Stability against breakup of charges (+3, +3, −2, −2) of masses (10, 5, 1, 1) in a plane

Four point charges move in a continuous plane, with H = Σ pᵢ²/2mᵢ + Σᵢ<ⱼ qᵢqⱼ/rᵢⱼ and ħ = 1. Particles 1 to 4 have charges +3, +3, −2, −2 and masses 10, 5, 1, 1. E is the bottom of the spectrum, at zero total momentum, with identical particles symmetric in space. Labels such as 13 name groups of particles. Is there a bound state, and by how much?

All bounds are rounded outwards (lower ones down, upper ones up), with T and the required −V rounded up. Percentages come from the printed numbers and, except the first trial function's, are rounded down.

By the HVZ theorem the continuum starts at the lowest breakup into two fragments. A trial energy proves binding only against lower bounds on those. A fragment with no attraction counts as 0, and a pair with attraction −g/r and ν = 1/mᵢ + 1/mⱼ has −2g²/ν. Triples are bounded below by a verified local energy (Barta) or by their pairs. Upper bounds come from Gaussians or from their own breakups. Rounded outwards:
13, 14: g = 6, ν = 1.1, energy [−65.455, −65.454]
23, 24: g = 6, ν = 1.2, energy −60
123, 124: [−65.556, −65.454], not shown to be below its pair 13
134: [−88.364, −87.993], at least 34% below its pair 13
234: [−80.987, −80.543], at least 34% below its pair 23

The breakups, up to symmetry, are:
fragments | their charges | energy
13 + 24 | +1, +1 | [−125.455, −125.454]
134 + 2 | −1, +3 | [−88.364, −87.993]
234 + 1 | −1, +3 | [−80.987, −80.543]
123 + 4 | +4, −2 | [−65.556, −65.454]
12 + 34 | +6, −4 | 0
The lowest is 13 + 24.

A first trial function is exp(−Σ aᵢⱼrᵢⱼ²), with a₁₃ = a₁₄ = 24, a₂₃ = a₂₄ = 8.9 and the rest zero. Its kinetic energy is Σaν ≈ (2 × 24 × 1.1 + 2 × 8.9 × 1.2) ≈ 74.2. Each ⟨1/r⟩ is √(2π/Ω), where Ω is the pair's resistance in a network of conductances aᵢⱼ: Ω₁₂ = 0.07701, Ω₁₃ = Ω₁₄ = 0.03603, Ω₂₃ = Ω₂₄ = 0.07138, Ω₃₄ = 0.06079. The potential energy is 9 × 9.033 − 12 × 13.21 − 12 × 9.382 + 4 × 10.17 ≈ −149.1. The total, about −74.9, is 40% short of −125.455.

Sums of such Gaussians, symmetrized and with every aᵢⱼ locally optimized as a random search adds terms, under a growing cap on their widths, give in ball arithmetic the upper bounds U. Margins are relative, and rounded down.
Gaussians | U | margin below −125.455 | seconds
1 | −97.4 | −22.4% | 0.06
3 | −117.8 | −6.11% | 0.2
8 | −132.1 | 5.29% | 0.5
20 | −135.486 | 7.99% | 1.2
60 | −136.168 | 8.53% | 2.9
200 | −136.225 | 8.58% | 13

U first passes −125.455 with eight Gaussians. The system is bound, by at least 10.7. A separate splitting of H into triples gives E ≥ −160.76, so the binding energy is at most 35.4.

In the last trial state (⟨1/r⟩ is rounded so as to raise the energy, and ⟨r⟩ is uncertified):
pairs | qᵢqⱼ | ⟨1/r⟩ | ⟨r⟩ | ⟨r⟩ of the pair alone
12 | +9 | 7.9511 | 0.159 | –
13, 14 | −6 | 16.668 | 0.123 | 0.0917
23, 24 | −6 | 15.230 | 0.131 | 0.100
34 | +4 | 9.6921 | 0.167 | –
Its potential energy is thus V ≤ −272.44, and its kinetic energy is found to be T ≤ 82.742/m₁ + 67.853/m₂ + 57.191/m₃ + 57.191/m₄. For other masses the same state, best dilated, gives E ≤ −V²/(4T). That proves binding if it's below each breakup whose fragments don't have opposite charges, since a 1/r tail binds any that do. For example:
change | T | E ≤ | those breakups ≥ | verdict
m₁ × 0.8 | 138.30 | −134.17 | −124.00 (13 + 24) | bound
m₁ × 1.25 | 134.58 | −137.87 | −126.67 (13 + 24) | bound
m₂ × 0.8 | 139.62 | −132.90 | −123.06 (13 + 24) | bound
m₂ × 1.25 | 133.52 | −138.97 | −127.53 (13 + 24) | bound
m₃ × 0.8 | 150.53 | −123.27 | −115.11 (14 + 23) | bound
m₃ × 1.25 | 124.79 | −148.69 | −140.00 (13 + 24) | bound
m₃ and m₄ × 0.8 | 164.83 | −112.57 | −102.99 (13 + 24) | bound
m₃ and m₄ × 1.25 | 113.36 | −163.68 | −152.00 (13 + 24) | bound
At the original masses it's enough that −V ≥ 261.47 > √(4 × 136.23 × 125.455). The repulsions add up to at most 110.4 and can only raise thresholds, so they could all be 9.9% stronger.